Three electrons in a box, in one dimension

Three electrons (ħ = m = 1) move in the continuum between hard walls at x = ±8. They have the softened Coulomb repulsion w(r) = 0.5/√(r² + 0.0625). E is the lowest doublet, and E′ the lowest quartet.

Bounds, including those on w, one-electron levels and Onsager's cost, are rounded outwards (lower ones down, upper ones up). Gaps come from the printed numbers.

The lowest one-electron levels are:
orbital | free wavenumber | energy | certified at least
1 | (1/16)π | 0.019 | 0.019
2 | (1/8)π | 0.077 | 0.077
3 | (3/16)π | 0.173 | 0.173
4 | (1/4)π | 0.308 | 0.308
5 | (5/16)π | 0.482 | 0.481
Dropping w gives E ≥ 2 × 0.019 + 0.077 = 0.115, and w ≥ w(16) ≥ 0.031 for each of three pairs raises that to 0.208.

Onsager: w is positive definite, so the three electrons with countercharges 0.3, 0.4 and 0.3 at −5, 0 and 5 have energy ≥ 0, self-terms included. In place of their repulsion, v gains 0.3w(|x + 5|) + 0.4w(|x|) + 0.3w(|x − 5|), at a cost of ½(3 + 0.3² + 0.4² + 0.3²)w(0) + 0.24w(5) + 0.09w(10) ≤ 3.369. The new levels give E ≥ 2 × 0.276 + 0.314 − 3.369 = −2.503, worse than dropping w.

A preliminary trial state gives E ≤ 0.57. Bazley's inequality w ≥ P[P(w + c)⁻¹P]⁻¹P − c holds for any projection P and shift c > 0. If P keeps the orbital products with energy under the cutoff 0.57 + 3c, all others stay at or above 0.57, and a finite matrix gives the bound. Projected singly, the pairs in the orbitals (1,1,2), even or odd under exchange, would trade means for harmonic means:
pair | number | ⟨w⟩ | 1/⟨1/(w + 0.02)⟩ − 0.02
(1,1) even | 1 | 0.338 | 0.159
(1,2) odd | 1.5 | 0.257 − 0.156 ≈ 0.101 | 0.084
(1,2) even | 0.5 | 0.257 + 0.156 ≈ 0.413 | 0.206
First order is about 0.115 + 0.338 + 1.5 × 0.101 + 0.5 × 0.413 ≈ 0.811. The cutoff 0.63 keeps 19 doublets and gives 0.546. The best trial state's main configurations in the first eight orbitals have these uncertified weights.
orbitals | energy | in that matrix's lowest state | in the best trial state
(1,1,2) | 2 × 0.019 + 0.077 = 0.115 | 0.6745 | 0.5529
(1,2,3) | 0.019 + 0.077 + 0.173 = 0.269 | 0.1711 | 0.1805
(2,3,3) | 0.077 + 2 × 0.173 = 0.423 | 0.0584 | 0.0998
(1,1,4) | 2 × 0.019 + 0.308 = 0.346 | 0.0574 | 0.0684
(1,3,4) | 0.019 + 0.173 + 0.308 = 0.500 | 0.0227 | 0.0388
(1,2,5) | 0.019 + 0.077 + 0.481 = 0.577 | 0.0105 | 0.0199
(3,3,4) | 2 × 0.173 + 0.308 = 0.654 | left out | 0.0103
all others | – | 0.0054 | 0.0294

Rayleigh–Ritz gives upper bounds, and gaps are relative to w's effect, 0.449.
c | cutoff | states | lower | upper | gap | time
0.02 | 0.63 | 19 | 0.546 | 0.587 | 9.1% | 20 ms
0.2 | 1.17 | 58 | 0.5571 | 0.5671 | 2.2% | 30 ms
0.5 | 2.07 | 154 | 0.5609 | 0.5654 | 1.0% | 40 ms
1 | 3.57 | 370 | 0.5626 | 0.5647 | 0.47% | 80 ms
2 | 6.57 | 957 | 0.56359 | 0.56435 | 0.17% | 0.45 s
So 0.56359 ≤ E ≤ 0.56435. The trial state has ⟨Σw⟩ ≈ 0.326 and largest natural occupations 1.536, 0.991, 0.418, 0.040.

The same method encloses the other state.
state | bound without w | main orbitals and weight | lower | upper | minus E
lowest quartet | 0.269 | (1,2,3), 93% | 0.583185 | 0.583241 | [0.018835, 0.019651]

Other repulsions give:
w | E | E′ − E
0.05/√(r² + 0.0625) | [0.18104, 0.18130] | [0.12211, 0.12238]
0.125/√(r² + 0.0625) | [0.26575, 0.26662] | [0.08598, 0.08689]
0.25/√(r² + 0.0625) | [0.3814, 0.3829] | [0.04911, 0.05069]
0.75/√(r² + 0.0625) | [0.71744, 0.71812] | [0.00837, 0.00920]